The three lowest ¹P° levels of He, with all forces screened at κ = 0.006

Two electrons move in continuous space around a fixed nucleus of charge 2. In atomic units,
H = p₁²/2 + p₂²/2 − 2exp(−0.006r₁)/r₁ − 2exp(−0.006r₂)/r₂ + exp(−0.006r₁₂)/r₁₂.
The ¹P° sector has L = 1, odd parity and symmetry in the positions of 1 and 2. Its continuum starts at E∞, the screened 1s energy of He⁺. Enclose its lowest levels E₁ ≤ E₂ ≤ E₃, relative to the binding energies Bₖ = E∞ − Eₖ, taking the bound on E₄ from a homotopy.

Bounds and the final ranges are rounded outwards (lower ends down, upper ends up), but Ritz values along the path to the nearest. Gaps, shortfalls and margins come from the printed numbers, unless stated otherwise.

The start. Dropping exp(−0.006r₁₂)/r₁₂ leaves H(0), two electrons in −2exp(−0.006r)/r. Counting nodes in interval arithmetic gives −1.988026947 ≤ E∞ ≤ −1.988026946. Every other orbital lies above −0.49, and twice that exceeds E∞, so below E∞ one electron stays in 1s. Screening raises a level by between 0 and 0.012:
orbital | Coulomb | screened ≥ | Coulomb + 0.012
2p | −0.500000 | −0.488091 | −0.488000
3p | −0.222222 | −0.210445 | −0.210222
4p | −0.125000 | −0.113406 | −0.113000
5p | −0.080000 | −0.068633 | −0.068000
6p | −0.055556 | −0.044459 | −0.043556
7p | −0.040816 | −0.030031 | −0.028816
8p | −0.031250 | −0.020807 | −0.019250
9p | −0.024691 | −0.014623 | −0.012691
10p | −0.020000 | −0.010333 | −0.008000
11p | −0.016529 | −0.007284 | −0.004529
12p | −0.013889 | −0.005084 | −0.001889
Adding E∞, the lowest ¹P° levels of H(0) are at least −2.47612 (1s2p), −2.19848 (1s3p), −2.10144 (1s4p), −2.05666 (1s5p), −2.03249 (1s6p), −2.01806 (1s7p), −2.00884 (1s8p), −2.00265 (1s9p), −1.99836 (1s10p), −1.99532 (1s11p) and −1.99312 (1s12p).

The homotopy. H(t) = H(0) + t exp(−0.006r₁₂)/r₁₂ increases with t, so a lower bound on a level holds for all later t. Each step picks a t at which level j is still under the known bound ρ on level j + 1, and bounds level j by Temple's inequality, Eⱼ ≥ ⟨H⟩ − σ²/(ρ − ⟨H⟩), for a function of 183 terms with variance σ². It starts from H(0)'s level 11, and rounds each bound down:
t | known | ⟨H(t)⟩ | σ² | new
0.205 | E₁₁ ≥ −1.99312 | −1.993271 | 1.68e-8 | E₁₀ ≥ −1.99339
0.385 | E₁₀ ≥ −1.99339 | −1.993623 | 4.76e-8 | E₉ ≥ −1.99383
0.55 | E₉ ≥ −1.99383 | −1.994133 | 8.30e-8 | E₈ ≥ −1.99441
0.71 | E₈ ≥ −1.99441 | −1.994735 | 1.23e-7 | E₇ ≥ −1.99512
0.86 | E₇ ≥ −1.99512 | −1.995555 | 1.70e-7 | E₆ ≥ −1.99595
1 | E₆ ≥ −1.99595 | −1.996722 | 2.31e-7 | E₅ ≥ −1.99703
1 | E₅ ≥ −1.99703 | −2.002407 | 1.11e-6 | E₄ ≥ −2.00262
So the index falls from 11 to 4, and that level's Ritz value at t = 1 is −2.00255.

The lowest Ritz values along the path, in the homotopy's space of 183 terms:
t | E₁ | E₂ | E₃ | E₄ | E₅
0 | −2.47612 | −2.19847 | −2.10143 | −2.05666 | −2.03249
0.25 | −2.35729 | −2.14709 | −2.07332 | −2.03925 | −2.02087
0.5 | −2.25681 | −2.10324 | −2.04933 | −2.02444 | −2.01105
0.75 | −2.17340 | −2.06676 | −2.02942 | −2.01223 | −2.00301
1 | −2.10596 | −2.03739 | −2.01349 | −2.00255 | −1.99672

Temple and Lehmann. Take the bound on E₄ as ρ = −2.00262. No level lies between E₃ and ρ, so (H − E₃)(H + 2.00262) ≥ 0. Any ψ with ⟨H⟩ < −2.00262 and variance σ² then gives E₃ ≥ ⟨H⟩ − σ²/(−2.00262 − ⟨H⟩). Temple's bound uses the third Rayleigh–Ritz function, and Lehmann's the function that maximizes the right-hand side, among
ψ = [w₂P(Ω) + w₁P(Ω − 2)] exp(−2r₁ − 0.19r₂) + w₂P(Ω − 2) exp(−3r₁ − 3r₂) + (1 ↔ 2),
where wⱼ = xⱼ + iyⱼ, and each P(n) is any polynomial of degree n in r₁, r₂, r₁₂ (absent for n < 0). The table gives the Ritz upper bound, that function's variance, the two lower bounds, and the gap from Lehmann to Ritz.
Ω | terms | Ritz | σ² | Temple | Lehmann | gap/B₃ | seconds
1 | 4 | −0.038 | 1.35 | – | – | – | 0.06
2 | 12 | −2.0106 | 2.90e-4 | −2.047 | −2.0203 | 0.38 | 0.3
3 | 28 | −2.0127 | 5.36e-4 | −2.066 | −2.0143 | 0.063 | 0.4
4 | 55 | −2.01336 | 4.66e-4 | −2.057 | −2.01384 | 0.019 | 1
5 | 96 | −2.01346 | 2.38e-4 | −2.036 | −2.01366 | 0.0079 | 2
6 | 154 | −2.01348 | 9.21e-5 | −2.0220 | −2.01364 | 0.0063 | 5
Up to Ω = 1 the Ritz value exceeds −2.00262, so no lower bound is given. Interval arithmetic certifies −2.01364 ≤ E₃ ≤ −2.01348, and the upper bound gives the scale B₃ ≈ 0.02545.

A certificate of 10 terms:
ψ = (1 − 0.829r₂ − 0.0142r₁₂ + 0.128r₂² + 0.0023r₂r₁₂ − 0.00471r₂³ − 0.0000788r₂²r₁₂) w₂ exp(−2r₁ − 0.19r₂) + (−3.46r₂ − 2.3r₁ + 0.855r₁₂) w₂ exp(−3r₁ − 3r₂) + (1 ↔ 2)
has ⟨H⟩ ≈ −2.007433 and σ² ≈ 3.264e-5. Subtracting 3.264e-5/0.004813 gives E₃ ≥ −2.01422, which is 0.029 B₃ short of the upper bound. Refitting without each term in turn, with unrounded coefficients, multiplies the shortfall by 1.1, 1.9, 1.0, 3.8, 1.1, 7.7, 1.1, 1.1, 1.1, 1.0.

What mattered for E₃. With the space at Ω = 5 restricted in one way at a time, the unrounded bounds lie this far from the unrounded Ritz value at Ω = 6, in units of B₃:
restriction | terms | Ritz above | Lehmann below
full space | 96 | 7.5e-4 | 0.0068
without exp(−3r₁ − 3r₂) | 76 | 0.0033 | 0.0072
no r₁₂ in P | 41 | 0.0061 | 0.0091
even powers of r₁₂ in P | 60 | 0.0026 | 0.0076
P linear in r₁₂ | 68 | 8.6e-4 | 0.0069
P quadratic in r₁₂ | 84 | 7.6e-4 | 0.0068
only the factor w₂ | 76 | 0.0010 | 0.0068

Level 2. The lower bound on E₃, rounded down, now serves as ρ = −2.0137, with
ψ = [w₂P(Ω) + w₁P(Ω − 2)] exp(−2r₁ − 0.56r₂) + w₂P(Ω − 2) exp(−3r₁ − 3r₂) + (1 ↔ 2).
Ω | terms | Ritz | σ² | Temple | Lehmann | gap/B₂ | seconds
1 | 4 | −1.968 | 0.0558 | – | – | – | 0.04
2 | 12 | −2.0272 | 0.00660 | −2.52 | −2.107 | 1.6 | 0.2
3 | 28 | −2.0353 | 0.00261 | −2.16 | −2.055 | 0.40 | 0.3
4 | 55 | −2.0370 | 5.53e-4 | −2.061 | −2.0393 | 0.047 | 0.7
5 | 96 | −2.03734 | 1.28e-4 | −2.0428 | −2.03761 | 0.0055 | 2
6 | 154 | −2.037387 | 1.74e-5 | −2.03813 | −2.037411 | 4.9e-4 | 4
Up to Ω = 1 the Ritz value exceeds −2.0137, so no lower bound is given. So −2.037411 ≤ E₂ ≤ −2.037387, and the upper bound gives the scale B₂ ≈ 0.04936.

A certificate of 9 terms:
ψ = (1 + 0.021r₁₂ + 0.11r₂² − 0.15r₁r₂ + 0.15r₁r₁₂ − 0.027r₂³ + 0.014r₁r₂² − 0.014r₁r₁₂²) w₂ exp(−2r₁ − 0.56r₂) + (0.99r₁₂) w₂ exp(−3r₁ − 3r₂) + (1 ↔ 2)
has ⟨H⟩ ≈ −2.0368 and σ² ≈ 7.77e-4. Subtracting 7.77e-4/0.0231 gives E₂ ≥ −2.071, which is 0.68 B₂ short of the upper bound. Refitted without each term in turn, the shortfall grows by factors of 1.4, 1.0, 1.5, 1.3, 1.3, 2.2, 1.3, 1.3, 1.1.

Uncertified moments of three trial functions for E₂, where a cusp is the mean logarithmic slope of ψ at contact:
function | Ritz, Ω = 2 | Lehmann, Ω = 2 (mostly level 1) | Ritz, Ω = 6
⟨r₁⟩ = ⟨r₂⟩ | 4.831 | 4.732 | 6.681
⟨r₁₂⟩ | 8.956 | 8.750 | 12.64
⟨1/r₁₂⟩ | 0.1602 | 0.1265 | 0.1095
cusp in r₁ (Kato's value: −2) | −2.008 | −2.000 | −2.000

Level 1. The lower bound on E₂, rounded down, now serves as ρ = −2.0375, with
ψ = [w₂P(Ω) + w₁P(Ω − 2)] exp(−2r₁ − 0.85r₂) + w₂P(Ω − 2) exp(−3r₁ − 3r₂) + (1 ↔ 2).
Ω | terms | Ritz | σ² | Temple | Lehmann | gap/B₁ | seconds
0 | 1 | −2.03 | 0.0887 | – | – | – | 0.02
1 | 4 | −2.095 | 0.00965 | −2.27 | −2.25 | 1.3 | 0.04
2 | 12 | −2.104 | 0.00291 | −2.148 | −2.117 | 0.11 | 0.2
3 | 28 | −2.10579 | 5.37e-4 | −2.1137 | −2.1075 | 0.015 | 0.3
4 | 55 | −2.10594 | 7.67e-5 | −2.1071 | −2.10612 | 0.0015 | 0.6
5 | 96 | −2.105957 | 7.84e-6 | −2.10608 | −2.105975 | 1.5e-4 | 2
6 | 154 | −2.10595897 | 6.89e-7 | −2.105970 | −2.1059603 | 1.1e-5 | 4
Up to Ω = 0 the Ritz value exceeds −2.0375, so no lower bound is given. At Ω = 2, by the unrounded values, Lehmann gives up about 8.6e-4 in ⟨H⟩ to cut σ² from 0.00291 to 8.51e-4. So −2.1059603 ≤ E₁ ≤ −2.10595897, and the upper bound gives the scale B₁ ≈ 0.1179.

A certificate of 8 terms:
ψ = (1 + 0.36r₂ + 0.39r₁₂ − 0.14r₁r₂ + 0.14r₁r₁₂ − 0.074r₁₂² + 0.035r₂³ + 0.0079r₂r₁₂²) w₂ exp(−2r₁ − 0.85r₂) + (1 ↔ 2)
has ⟨H⟩ ≈ −2.10534 and σ² ≈ 4.80e-4. Subtracting 4.80e-4/0.06784 gives E₁ ≥ −2.1125, which is 0.055 B₁ short of the upper bound. Refitted without each term in turn, the shortfall grows by factors of 6.6, 2.5, 4.0, 2.7, 2.8, 2.2, 8.1, 1.5.

Where the slack in E₁ is. By quadrature, each range of the larger distance holds these shares of the Ritz function's probability and variance:
max(r₁, r₂) | probability at Ω = 5 | σ² at Ω = 2 | σ² at Ω = 5
below 0.2 | < 0.1% | 2.2% | 19.1%
0.2 to 1 | 0.3% | 57.6% | 35.7%
1 to 5 | 54.4% | 33.1% | 28.6%
5 to 10 | 42.2% | 5.8% | 10.0%
above 10 | 3.1% | 1.3% | 6.6%

What the starting level buys:
start at t = 0 | steps in t | E₄ ≥ | margin over E₃'s upper bound, in B₃
E₄ ≥ −2.05666 | none | −2.05666 | too low
E₅ ≥ −2.03249 | 0.345 | −2.03383 | too low
E₆ ≥ −2.01806 | 0.305, 0.59 | −2.02053 | too low
E₇ ≥ −2.00884 | 0.275, 0.525, 0.77 | −2.01219 | 0.051
E₈ ≥ −2.00265 | 0.25, 0.48, 0.695, 0.905 | −2.00661 | 0.27
E₉ ≥ −1.99836 | 0.235, 0.44, 0.635, 0.825, 1 | −2.00295 | 0.41
E₁₀ ≥ −1.99532 | 0.22, 0.41, 0.59, 0.76, 0.93, 1 | −2.00266 | 0.43
E₁₁ ≥ −1.99312 | 0.205, 0.385, 0.55, 0.71, 0.86, 1, 1 | −2.00262 | 0.43

What follows. One unit of energy is about 27.211 eV, and the approximate values come from the lower ends. The last 2 columns show how far each lower bound falls short of the best upper one, divided by that level's scale.
k | Bₖ | ≈ Bₖ in eV | H(0) | Lehmann
1 | 0.11793202 to 0.11793336 | 3.21 | 3.1 | 1.1e-5
2 | 0.049360 to 0.049385 | 1.34 | 3.3 | 4.9e-4
3 | 0.02545 to 0.02562 | 0.693 | 3.5 | 0.0063
The fourth ¹P° level is bound by at most 0.015.